Rabi-coupled bosons on the square–octagon lattice at filling 1

Each site of the infinite square–octagon lattice (the 4.8.8 tiling, whose squares are joined by link bonds) holds any number of bosons a and b, with n = n_a + n_b. A site has 2 square bonds and 1 link bond.
H = −Σ_square K_ij − ½ Σ_link K_ij + Σ u_i, with K_ij = a_i†a_j + b_i†b_j + h.c. and u = ¾n_a(n_a − 1) + ¾n_b(n_b − 1) − ½(a†b + b†a).
Bound e, the lowest energy per site at mean density ⟨n⟩ = 1.

Bounds and percentage ranges are rounded outwards (lower ends down, upper ends up). Gaps and other percentages come from the printed numbers.

Anderson's bound writes H as a sum of overlapping cluster Hamiltonians h, each at least its lowest level. A chemical potential handles the density: replacing u by v = u + 2.4n shifts e by 2.4. Each h conserves N = Σ n, so small N can be diagonalized (levels at or near the minimum are rounded down, to certified floors). For the tail of large N, h is bounded by a sum of one-site floors, since ±K_ij ≤ n_i + n_j, and minimizing over the composition, with a†b + b†a ≤ n, gives u ≥ (3/8)n² − (5/4)n.
A square bond has h = −K₁₂ + 0.4(v₁ + v₂). On |b, b⟩, |a, b⟩, |a, a⟩, |b², 0⟩, |ab, 0⟩, |a², 0⟩ (symmetrized) it is [1.92, −0.2√2, 0, −2, 0, 0; −0.2√2, 1.92, −0.2√2, 0, −2, 0; 0, −0.2√2, 1.92, 0, 0, −2; −2, 0, 0, 2.52, −0.2√2, 0; 0, −2, 0, −0.2√2, 1.92, −0.2√2; 0, 0, −2, 0, −0.2√2, 2.52]. For N = 0…6 the lowest levels are 0, −0.24, −0.3638, −0.352, −0.203, 0.087, 0.518. For whole n the floor is 0.15n² − 0.54n ≥ 0.6n − 2.16 on each end, so h ≥ 0.6N − 4.32, which is at least −0.12 from N = 7 on.
A link bond has 1/2 times the h of a square bond.
So e ≥ −2.4 − 0.3638 + 1/2 × (−0.1819) ≥ −2.855.

For the star of bonds around a site, let h be 0.59u + 1.27n at the centre, plus the mean of 0.34u + n − K over its 2 square neighbours, plus 0.07u + 0.25n − 0.25K for its link neighbour. For N = 0…7 the lowest levels are 0, −0.128, −0.21, −0.249, −0.2511, −0.218, −0.152, −0.056, and none is below 0.070 from there to N = 14. For whole n the floor is 0.22125n² − 0.7175n ≥ 0.2n − 0.95 on the centre, 0.06375n² − 0.2125n ≥ 0.2n − 0.66375 on each of 2 tips and 0.02625n² − 0.0875n ≥ 0.2n − 0.78125 on one tip, so h ≥ 0.2N − 3.05875, which is at least −0.0588 from N = 15 on. The stars add up to H with u replaced by u + 2.52n, so e ≥ −2.52 − 0.2511 ≥ −2.772.

Trial states bound e from above. The best Gutzwiller product of one-site states that was found has probabilities P(0), P(1), … ≈ 0.329, 0.411, 0.200, 0.051, 0.008, 0.001, <0.001, … with |⟨a⟩| = 0.70 and |⟨b⟩| = 0.70. From its unrounded amplitudes, on-site energy −0.2386 and hopping −2.4549 give e ≤ −2.693. Products of clusters of 2 sites, holding 1/2 of the square bonds, give −2.699.

In the table, a cluster's bonds first have equal weights within a class, each with its share of its ends. Then each u, n and bond gets its own weight. The chemical potential is optimized for every entry. Sectors up to the listed N (lower for a row's smaller clusters) are certified one by one, on symmetric states, which hold the lowest level by Perron–Frobenius. Gaps from the reweighted bounds to −2.699 are relative to T = 2.45, the size of the hopping energy in the cluster product.
clusters | sites | N ≤ | states in the largest sector | e ≥ (equal) | e ≥ (reweighted) | gap | seconds
bonds | 2, 2 | 18 | 670 | −2.855 | −2.855 | 6.4% | 0.8
pairs of adjacent bonds of one class + link bonds | 3, 2 | 11 | 2240 | −2.810 | −2.803 | 4.2% | 0.4
stars | 4 | 14 | 60048 | −2.772 | −2.772 | 3.0% | 12
4-rings + link bonds | 4, 2 | 14 | 15534 | −2.789 | −2.778 | 3.2% | 2

For the stars, leaving the weights of n or of u unoptimized gives −2.772 or −2.772. With all weights free, also making equivalent sites agree on every P(n) up to n = 4 gives −2.771. At the reweighted optimum (−2.772) the 4-site cluster has N = 4, and P(n) ≈ 0.291, 0.457, 0.215, 0.035, 0.002, <0.001, … on a site of degree 3, against 0.325, 0.416, 0.201, 0.050, 0.007, 0.001, <0.001, … in the cluster product. Thus −2.771 ≤ e ≤ −2.699, and the Gutzwiller bound is too high by 0.24% to 3.2% of T.

With the hopping scaled by s, using reweighted pairs of adjacent bonds of one class + link bonds:
s | e ≥ | Gutzwiller e ≤
1/4 | −0.967 | −0.896
1/2 | −1.570 | −1.478
3/4 | −2.184 | −2.082
5/4 | −3.423 | −3.308
3/2 | −4.045 | −3.926
2 | −5.291 | −5.166
As e is concave in s, the true hopping energy at s = 1 is at least (−5.291 + 2.699)/1 = −2.592 and at most (−2.699 + 0.967)/0.75 < −2.309.